The one-dimensional soft-Coulomb model of H₄

Four electrons on a continuous line repel by w(r) = 1/√(r² + 1), in atomic units. Fixed nuclei of charges 1, 1, 1 and 1 at x = −4, −2, 2 and 4 attract each with v(x) = −1/√((x + 4)² + 1) − 1/√((x + 2)² + 1) − 1/√((x − 2)² + 1) − 1/√((x − 4)² + 1). E is the lowest singlet, and E′ the second singlet. Nuclear repulsion is not included.

Bounds, including those on v, orbital energies and Onsager's cost, are rounded outwards (lower ones down, upper ones up). Gaps and the percentage recovered come from the printed numbers.

Cutting the line at ±20 with Neumann conditions can only lower E, and v ≥ −0.205 outside. With one, two, three or four electrons out there, their repulsion dropped and the rest bounded as below, the energy is at least −3.892 − 0.205 = −4.097, −3.049 − 2 × 0.205 = −3.459, −1.646 − 3 × 0.205 = −2.261 or −4 × 0.205 = −0.820. So a lower bound for |x| < 20 holds on the whole line, up to −4.097.

At the nuclei, v(2) = −1/√37 − 1/√17 − 1 − 1/√5 = −1.854 and v(4) = −1/√65 − 1/√37 − 1/√5 − 1 = −1.736. Inside the cuts, orbitals 1 to 6 have energies of at least −1.646, −1.600, −1.283, −1.120, −0.835, −0.642. Dropping w gives E ≥ −2 × 1.646 − 2 × 1.600 = −6.492.

Onsager: w is positive definite, so the four electrons with countercharges 0.8, 0.9, 0.9 and 0.8 at −4, −2, 2 and 4 have energy ≥ 0, self-terms included. In place of their repulsion, v becomes −0.2/√((x + 4)² + 1) − 0.1/√((x + 2)² + 1) − 0.1/√((x − 2)² + 1) − 0.2/√((x − 4)² + 1), at a cost of ½(4 + 0.8² + 0.9² + 0.9² + 0.8²)w(0) + 1.44w(2) + 0.81w(4) + 1.44w(6) + 0.64w(8) ≤ 4.607. The new levels inside the cuts give E ≥ −2 × 0.215 − 2 × 0.171 − 4.607 = −5.379, recovering 55% of w's effect (about 2.02).

A preliminary trial state gives E ≤ −4.46. Bazley's inequality w ≥ P[P(w + c)⁻¹P]⁻¹P − c holds for any projection P and shift c > 0. If P keeps the orbital products with energy under the cutoff −4.46 + 6c, all others stay at or above −4.46, and a finite matrix gives the bound. Projected singly, the pairs in the orbitals (1,1,2,2), even or odd under exchange, would trade means for harmonic means:
pair | number | ⟨w⟩ | 1/⟨1/(w + 0.1)⟩ − 0.1
(1,1) even | 1 | 0.449 | 0.330
(1,2) odd | 3 | 0.438 − 0.227 ≈ 0.211 | 0.196
(1,2) even | 1 | 0.438 + 0.227 ≈ 0.665 | 0.581
(2,2) even | 1 | 0.443 | 0.302
First order is about −6.492 + 0.449 + 3 × 0.211 + 0.665 + 0.443 ≈ −4.302. The cutoff −3.86 keeps 527 singlets and gives −4.477. The best trial state's main configurations in the first eight orbitals have these uncertified weights.
orbitals | energy | in that matrix's lowest state | in the best trial state
(1,1,2,2) | −2 × 1.646 − 2 × 1.600 = −6.492 | 0.7476 | 0.7409
(1,1,2,4) | −2 × 1.646 − 1.600 − 1.120 = −6.012 | 0.0747 | 0.0752
(1,2,2,3) | −1.646 − 2 × 1.600 − 1.283 = −6.129 | 0.0709 | 0.0695
(1,2,2,5) | −1.646 − 2 × 1.600 − 0.835 = −5.681 | 0.0332 | 0.0345
(1,1,2,6) | −2 × 1.646 − 1.600 − 0.642 = −5.534 | 0.0187 | 0.0197
(1,2,3,4) | −1.646 − 1.600 − 1.283 − 1.120 = −5.649 | 0.0142 | 0.0150
(1,1,3,3) | −2 × 1.646 − 2 × 1.283 = −5.858 | 0.0075 | 0.0079
all others | – | 0.0332 | 0.0373

Rayleigh–Ritz with walls at ±20 gives upper bounds, and gaps are relative to w's effect, 2.02.
c | cutoff | Neumann states | lower | upper | gap | time
0.1 | −3.86 | 527 | −4.4763 | −4.4698 | 0.32% | 0.31 s
0.2 | −3.26 | 1356 | −4.4739 | −4.4706 | 0.16% | 1.4 s
So −4.4739 ≤ E ≤ −4.4706. The trial state has ⟨Σw⟩ ≈ 1.85 and largest natural occupations 1.922, 1.922, 0.084, 0.064, with 1.02, 0.98, 0.98 and 1.02 electrons nearest to x = −4, −2, 2 and 4.

The same method encloses the other state.
state | bound without w (inside the cuts) | main orbitals and weight | lower | upper | minus E
second singlet | −6.175 | (1,1,2,3), 58% | −4.1393 | −4.1352 | [0.3313, 0.3387]

Moving the four nuclei gives:
spacings | nuclear repulsion | that plus E | E′ − E
1, 3, 1 | 2w(1) + w(3) + 2w(4) + w(5) = 2.4116 | [−2.8139, −2.8066] | [0.3993, 0.4315]
1.5, 3.5, 1.5 | 2w(1.5) + w(3.5) + 2w(5) + w(6.5) = 1.9284 | [−2.9019, −2.8957] | [0.3737, 0.3897]
2, 4, 2 | 2w(2) + w(4) + 2w(6) + w(8) = 1.589796 | [−2.8842, −2.8808] | [0.3313, 0.3387]
2.5, 4.5, 2.5 | 2w(2.5) + w(4.5) + 2w(7) + w(9.5) = 1.3472 | [−2.8291, −2.8249] | [0.2379, 0.2506]
3.5, 5.5, 3.5 | 2w(3.5) + w(5.5) + 2w(9) + w(12.5) = 1.0289 | [−2.7273, −2.7253] | [0.0765, 0.0833]
So along this path the total has a local minimum between (1, 3, 1) and (2, 4, 2).